Grand potential of free fermions on the bow-tie lattice at T = 1/2

The infinite bow-tie lattice has sites A and B in each cell (r₁,r₂). The bonds are A–A(1,0), A–B, A–B(−1,0), A–B(0,−1), A–B(−1,−1) and their translates, where a bare letter means cell 0. Spinless fermions hop with the one-particle matrix h, whose elements are −1 on every bond, at zero chemical potential. With Boltzmann's constant 1, bound W = −T ln 2 − Ω, where Ω is the grand potential per site.

Bounds are rounded outwards (lower ones down, upper ones up), and the gaps between them come from the printed numbers. The factor by which the site weights grow is rounded up to a multiple of 1/2.

Over h's eigenvalues ε, Ω = ⟨ε⟩/2 − T⟨ln 2cosh(ε/2T)⟩. So W is the mean of g(x) = (1/2) ln cosh(√x) over the spectrum of x = h². As a sum of T ln(1 + x/ν²) over Matsubara frequencies ν, g has derivatives of alternating sign. The absolute entries of h map the site weights (4, 3) to (20, 16), at most 11/2 times as much, so x ≤ 121/4.

Summing the squares in a row of hᵏ gives the diagonal of h²ᵏ.
At A, h²: 6×1² = 6; h⁴: 6² + 4×2² + 14×1² = 66; h⁶: 6×11² + 8² + 12×4² + 4×3² + 4×2² + 10×1² = 1044; h⁸: 66² + 2×42² + 2×36² + 4×27² + 4×25² + 2×22² + 4×21² + 4×10² + 4×8² + 4×7² + 8×6² + 4×4² + 4×3² + 4×2² + 10×1² = 19890.
At B, h²: 4×1² = 4; h⁴: 4² + 4×2² + 12×1² = 44; h⁶: 4×11² + 7×4² + 4×3² + 8×2² + 12×1² = 676; h⁸: 44² + 2×30² + 2×28² + 4×27² + 4×21² + 4×19² + 2×10² + 4×8² + 4×7² + 10×6² + 4×4² + 6×2² + 12×1² = 12540.

For k = 0, 1, …, the moments mₖ = ⟨xᵏ⟩ begin 1, 5, 55, 860, 16215, 336280, 7344904, 165565860. The means of (121/4 − x)xᵏ begin 101/4, 385/4, 3215/4, 9800, 616895/4, 2827566.

A Gauss, Radau or Lobatto rule replaces the spectrum by a few weighted nodes with the same moments up to order K, fixing none, one or both ends of x's range as nodes. The others are the roots of a polynomial that is orthogonal under the weight which vanishes at those ends. The rule integrates a Hermite interpolant of g, whose remainder has one sign, so rules with a node at 0 give lower bounds and the others upper bounds.
K = 1: Lobatto gives (101/121) g(0) + (20/121) g(121/4), so W ≥ 0.397.
   Gauss gives g(5), so W ≤ 0.778.
K = 2: Radau gives (6/11) g(0) + (5/11) g(11), so W ≥ 0.596.
   Radau gives 0.9551 g(385/101) + 0.04494 g(121/4) ≈ 0.611 + 0.108, so W ≤ 0.719.
K = 3: Lobatto gives 0.4537 g(0) + 0.52632 g(643/77) + 0.019996 g(121/4) ≈ 0 + 0.57887 + 0.04806, so W ≥ 0.626.
   Gauss, from the roots of 2x² − 39x + 85, gives (24/29) g(5/2) + (5/29) g(17) ≈ 0.385 + 0.296, so W ≤ 0.681.
K = 4: Radau, from the roots of 51x² − 1351x + 6089, gives 0.3513 g(0) + 0.5643 g(5.759) + 0.08443 g(20.73) ≈ 0 + 0.4838 + 0.1629, so W ≥ 0.646.
   Radau, from the roots of 35298x² − 544285x + 951155, gives 0.7527 g(2.009) + 0.2371 g(13.41) + 0.010194 g(121/4) ≈ 0.294 + 0.352 + 0.025, so W ≤ 0.671.
K = 5: Lobatto, from the roots of 190231x² − 4459063x + 17867097, gives 0.3235 g(0) + 0.56443 g(5.1294) + 0.1076 g(18.31) + 0.004453 g(121/4) ≈ 0 + 0.4466 + 0.1929 + 0.0107, so W ≥ 0.650.
   Gauss, from the roots of 93x³ − 2955x² + 20686x − 20885, gives 0.5845 g(1.211) + 0.3560 g(8.345) + 0.05945 g(22.22) ≈ 0.150 + 0.391 + 0.120, so W ≤ 0.661.

Gaps are relative to the last row's midpoint, W ≈ 0.655, and some odd K are skipped.
K | W ≥ | W ≤ | gap/W
6 | 0.6533 | 0.6586 | 0.81%
7 | 0.6540 | 0.6565 | 0.38%
8 | 0.6547 | 0.6560 | 0.20%
10 | 0.65510 | 0.65540 | 0.046%
12 | 0.655200 | 0.655274 | 0.011%
14 | 0.655221 | 0.655242 | 0.0032%
16 | 0.6552273 | 0.6552324 | 0.00078%
18 | 0.6552288 | 0.6552302 | 0.00021%
20 | 0.65522924 | 0.65522961 | 5.6×10⁻⁵%
These rules and 20 exact moments took 0.2 s. The high-temperature series begins 5/4 − 55/24 + 86/9 − 18377/336 ≈ −46.18, with growing terms. Over a range of T, K = 8 gives:
T | W ≥ | W ≤
2 | 0.283652 | 0.283653
1 | 0.470281 | 0.470295
1/2 | 0.6547 | 0.6560
1/4 | 0.778 | 0.790
1/8 | 0.843 | 0.872

Now reverse the hopping's sign on the A–B(−1,0) bonds.
At A, h²: 6×1² = 6; h⁴: 6² + 14×1² = 50; h⁶: 2×11² + 4×7² + 4×2² + 14×1² = 468.
At B, h²: 4×1² = 4; h⁴: 4² + 12×1² = 28; h⁶: 4×7² + 2×4² + 16×1² = 244.
The moments become 1, 5, 39, 356, 3479, 35280, …, first differing at m₂. With the same K for both models, it takes K = 3 to prove that this lowers Ω, by W ≥ 0.682 against the old bound, W ≤ 0.681.